N-representability conditions beyond T1 and T2: 7 electrons in 6 orbitals of CH₂=CH···F···NHCH₃ with F 1.74 Å from C2 and 1.69 Å from N

The reacting complex CH₂=CH···F···NHCH₃, with F 1.74 Å from C2 and 1.69 Å from N, in a straight line. Bond lengths in Å: C2–C3 1.32. We keep 7 electrons in 6 atom-centred combinations of ROHF/6-31G orbitals of the doublet, and freeze the other 34. They are 1 = p(F→C2), 2 = sp(C2→F), 3 = p(F), 4 = p(C2), 5 = p(C3), 6 = p(N).

H = Σ h_pq E_pq + ½ Σ (pq|rs)(E_pq E_rs − δ_qr E_ps), where E_pq = a_p†a_q + b_p†b_q, and a and b annihilate up and down electrons. Our bounds are for this finite model, defined by these rounded integrals, with h_pq = h_qp, (pq|rs) = (qp|rs) = (rs|pq) and all others zero. All energies are in millihartree.
h11 = −3734, h22 = −2507, h33 = −3598, h44 = −2221, h55 = −1691, h66 = −1921, h12 = −159, h13 = −2, h14 = −1, h15 = 1, h16 = 140, h23 = −5, h24 = −1, h26 = 14, h34 = −17, h35 = −1, h45 = −123
(11|11) = 982, (11|22) = 405, (11|33) = 841, (11|44) = 311, (11|55) = 202, (11|66) = 340, (22|22) = 686, (22|33) = 355, (22|44) = 570, (22|55) = 315, (22|66) = 184, (33|33) = 900, (33|44) = 283, (33|55) = 191, (33|66) = 334, (44|44) = 623, (44|55) = 331, (44|66) = 159, (55|55) = 612, (55|66) = 126, (66|66) = 690
(12|12) = 10, (13|13) = 50, (14|14) = 1, (16|16) = 5, (23|23) = 3, (24|24) = 47, (25|25) = 2, (26|26) = 2, (34|34) = 1, (36|36) = 5, (45|45) = 5
(11|12) = −27, (11|16) = 10, (11|26) = −5, (11|34) = −5, (11|35) = 2, (11|36) = −1, (11|45) = −5, (11|46) = 1, (11|56) = −1, (22|12) = 5, (22|16) = −2, (22|23) = 1, (22|24) = −1, (22|26) = −7, (22|45) = −15, (33|12) = −23, (33|16) = 10, (33|26) = −3, (33|34) = −7, (33|35) = 2, (33|36) = −1, (33|45) = −4, (33|46) = 1, (44|12) = −4, (44|24) = −1, (44|26) = −5, (44|34) = −3, (44|45) = −11, (55|12) = −5, (55|13) = 3, (55|16) = 1, (55|23) = 3, (55|26) = −1, (55|34) = −1, (55|35) = 1, (55|45) = −11, (66|12) = −6, (66|16) = 3, (66|24) = 1, (66|26) = −15, (66|34) = −2, (66|45) = −1
(12|16) = −1, (12|34) = 2, (13|23) = −2, (13|24) = 4, (13|36) = −2, (14|23) = 1, (14|24) = 1, (16|34) = −1, (23|24) = 2, (23|36) = 1, (24|25) = −4, (24|36) = −1

We want a narrow window on the energy E of the lowest doublet. What should we reach for if even the three-index conditions T1 and T2 aren't enough? The variational 2-RDM (two-electron reduced density matrix) lower bound, or bootstrap, is a semidefinite program. Its unknowns are the one- and two-body moments (expectation values), and it minimizes ⟨H⟩ under conditions that the true state meets. The moments that it finds, the minimizer, need not be those of any state. They can be taken real, and averaged over spin rotations. For an open shell, averaging over rotations makes the program smaller but the bound weaker. We start with the sum rules ⟨N⟩ = 7, ⟨E_pq N⟩ = 7⟨E_pq⟩ and ⟨S²⟩ = ¾, and with ⟨O†O⟩ ≥ 0 for every O that removes two electrons (the P condition), adds two (Q) or moves one (G). Once we have added the three-index conditions, we set a target for the gap. At each step we try several further conditions, and keep the cheapest that meets the target, or else the cheapest that gains at least three quarters as much as the best.

For orbital 1, say, α1 = a1†a1, β1 = b1†b1, n1 = E11, m1 = 2 − n1, and S1 is its spin. A configuration lists the number of electrons in each orbital. The upper bound comes from a trial state, here the lowest doublet eigenvector, at −12115.413. Its main configurations, with their weights rounded down, are 112111 38.3%, 202111 21.4%, 112021 8.5%, 112201 7.5%, 202201 5.2%, 212110 4.1%. Numbers are computed in floating point unless they are called proved. Proved bounds are rounded outwards. Unproved energies and gains can be off by 1 in their last digit, as we round them so that they add up. Working uses the printed numbers, an expectation value given without working uses the unrounded moments, and a 0 may be a small number rounded.

P, Q and G give −12124.630, which leaves a gap of 9.217. We show a few of the moments, rounded, in units of 10⁻⁴. We mostly pick ones that differ a lot from the trial state's, or that a test below depends on.
moment | meaning | trial state | minimizer
m3 | holes in p(F) | 61 | 149
S1·S6 | spin correlation of p(F→C2) and p(N) | −1401 | −1775
S2·S4 | spin correlation of sp(C2→F) and p(C2) | 279 | 438
S2·S6 | spin correlation of sp(C2→F) and p(N) | 1011 | 936
S5·S6 | spin correlation of p(C3) and p(N) | −169 | 79
E43 | an electron from p(F) to p(C2) | 710 | 913
E61 | an electron from p(F→C2) to p(N) | −3781 | −4024
Against the trial state, the minimizer changes the terms of H that move no electrons by −10.21. Among the others, it saves most on moving an electron from p(F→C2) to p(N) (−8.46).

Erdahl's T1 condition is ⟨O†O + OO†⟩ ≥ 0 for any sum O of products of three annihilators. The three-body terms cancel. T2 is like T1, but for products of a creator followed by two annihilators. The negative eigenvalues of the whole T1 matrix, over spin orbitals, add up to −2353 in those units, with most weight on products of the orbitals 126 (22%), 456 (14%), 245 (12%) and 166 (5%). Those of T2 add up to −9487, led by 1†12 (5%), 6†12 (5%), 1†16 (4%) and 6†45 (4%).

To find the numbered tests, we scan thousands of simple inequalities at the minimizer, and pick a few that it breaks, favouring short ones with a large estimated gain.

(1) X = α1 + α2 + α6 − 1 takes integer values, so X(X − 1) ≥ 0.
⟨½X(X − 1)⟩ = ⟨1 − α1 − α2 − α6 + α1α2 + α1α6 + α2α6⟩ = 10000 − 6579 − 3610 − 4860 + 522 + 2429 + 1978 = −120, which is impossible. The trial state gives 4.3.

T2′ extends T2 by letting each of its two squares add its own single annihilators, on any of the same orbitals, to O.
Adding all of T1, which costs 2695, leaves 2.409. Adding all of T2′ as well, which costs 30201, leaves 0.275.

Step 1. Together they give −12115.688, which leaves a gap of 0.275. We set a target of 0.015.
moment | meaning | trial state | minimizer
S2·S5 | spin correlation of sp(C2→F) and p(C3) | −306 | −321
S4·S6 | spin correlation of p(C2) and p(N) | 171 | 157
S5·S6 | spin correlation of p(C3) and p(N) | −169 | −159
E43 | an electron from p(F) to p(C2) | 710 | 714
E61 | an electron from p(F→C2) to p(N) | −3781 | −3791
Against the trial state, the minimizer changes the terms of H that move no electrons by −0.525. Among the others, it saves most on moving an electron from p(F→C2) to p(N) (−0.350).

We can ask that a few orbitals have a positive reduced density matrix, with only the electron numbers and spins that the other orbitals can complete. Its higher moments are new unknowns, shared with any other condition on those orbitals. Three-positivity is ⟨O†O⟩ ≥ 0 for every O with terms of degree one and three, with the three-body moments as new unknowns.
A condition's cost is its number of Lagrange multipliers: one for an equation or inequality, and r(r + 1)/2 for each spin block with r rows, which makes 2034 for P, Q and G. Its least eigenvalue is that of its matrix at the current minimizer, in the moments' units, with a row for each distinct product of operators. Its gain is the rise in the bound when we add it and solve again. A density matrix has a row for each allowed state. Higher moments are chosen to make the least eigenvalue as large as possible, even where kept conditions share them.
To search for good orbitals for a type and size of condition, we find its least eigenvalue on up to 20 sets, and try those where it is lowest.
condition | cost | least eigenvalue | gain
density matrix of {1,5,6} | 104 | −0.04 | 0.005
density matrix of {1,2,4,5} | 846 | −0.06 | 0.108
density matrix of {1,4,5,6} | 846 | −0.06 | 0.119
density matrix of {2,4,5,6} | 846 | −0.06 | 0.086
density matrices of all triples | 2080 | −0.08 | 0.024
three-positivity on {1,2,4,5} | 5732 | −1.4 | 0.067
three-positivity on {1,2,3,4,5} | 21330 | −2.2 | 0.110
three-positivity on {1,2,4,5,6} | 21330 | −2.6 | 0.164
We keep three-positivity on {1,2,4,5,6}, and the gap falls to 0.111.

Step 2. The unit is now 10⁻⁵.
moment | meaning | trial state | minimizer
S2·S5 | spin correlation of sp(C2→F) and p(C3) | −3061 | −3125
S4·S6 | spin correlation of p(C2) and p(N) | 1706 | 1648
S5·S6 | spin correlation of p(C3) and p(N) | −1687 | −1636
E43 | an electron from p(F) to p(C2) | 7095 | 7173
E61 | an electron from p(F→C2) to p(N) | −37809 | −37854

The Brillouin conditions are ⟨[H, E_pq]⟩ = 0, which holds in any eigenstate.
condition | cost | least eigenvalue | gain
Brillouin conditions | 15 | – | 0.000
density matrix of {1,3,6} | 104 | 0.01 | 0.000
density matrix of {1,2,4,6} | 846 | −0.11 | 0.034
density matrix of {1,2,5,6} | 846 | −0.07 | 0.030
density matrix of {1,4,5,6} | 846 | −0.02 | 0.016
density matrix of {2,3,4,5} | 846 | −0.07 | 0.010
three-positivity on {2,3,4,5} | 5732 | −0.11 | 0.001
three-positivity on {1,2,3,4,5} | 21330 | −4.1 | 0.020
three-positivity on {1,2,3,4,6} | 21330 | −3.8 | 0.046
We keep three-positivity on {1,2,3,4,6}, and the gap falls to 0.065.

Step 3.
moment | meaning | trial state | minimizer
S2·S4 | spin correlation of sp(C2→F) and p(C2) | 2788 | 2825
S2·S5 | spin correlation of sp(C2→F) and p(C3) | −3061 | −3108
S5·S6 | spin correlation of p(C3) and p(N) | −1687 | −1647
E43 | an electron from p(F) to p(C2) | 7095 | 7135
E61 | an electron from p(F→C2) to p(N) | −37809 | −37831

condition | cost | least eigenvalue | gain
density matrix of {1,3,6} | 104 | 0.01 | 0.000
density matrix of {1,2,4,6} | 846 | −0.07 | 0.031
density matrix of {1,2,5,6} | 846 | −0.04 | 0.023
density matrix of {2,3,4,5} | 846 | −0.04 | 0.007
three-positivity on {1,3,4,6} | 5732 | 0 | 0.000
three-positivity on {1,2,3,4,5} | 21330 | −2.5 | 0.013
three-positivity on {2,3,4,5,6} | 21330 | −1.9 | 0.009
We keep the density matrix of {1,2,4,6}, and the gap falls to 0.034.

We stop here, as the program now has too many unknowns.

These three additions cost 43506, and fall short of the target. Leaving out each addition in turn would lose 0.104, 0.043 and 0.031. With our additions but without T2′, the gap would be 0.047. For the member of the multiplet with Sz = S, which S₊ annihilates, instead of the average over rotations, P, Q, G, T1 and T2′ alone would leave 0.051.

For the conditions that we kept, the Lagrange multipliers write H as a constant plus terms with nonnegative expectation values (a sum-of-squares certificate, too long to print). Rounding them and the trial state, checking in exact arithmetic and rounding the result outwards proves −12115.448 ≤ E ≤ −12115.413.
Evaluating the certificate in the trial state shows where the remaining gap is, rounded so as to add up: 0.001 in Q, 0.001 in G, 0.005 in all of T2′, 0.013 in three-positivity on {1,2,4,5,6}, 0.010 in three-positivity on {1,2,3,4,6} and 0.004 in the density matrix of {1,2,4,6}. The other conditions have under 0.001 each.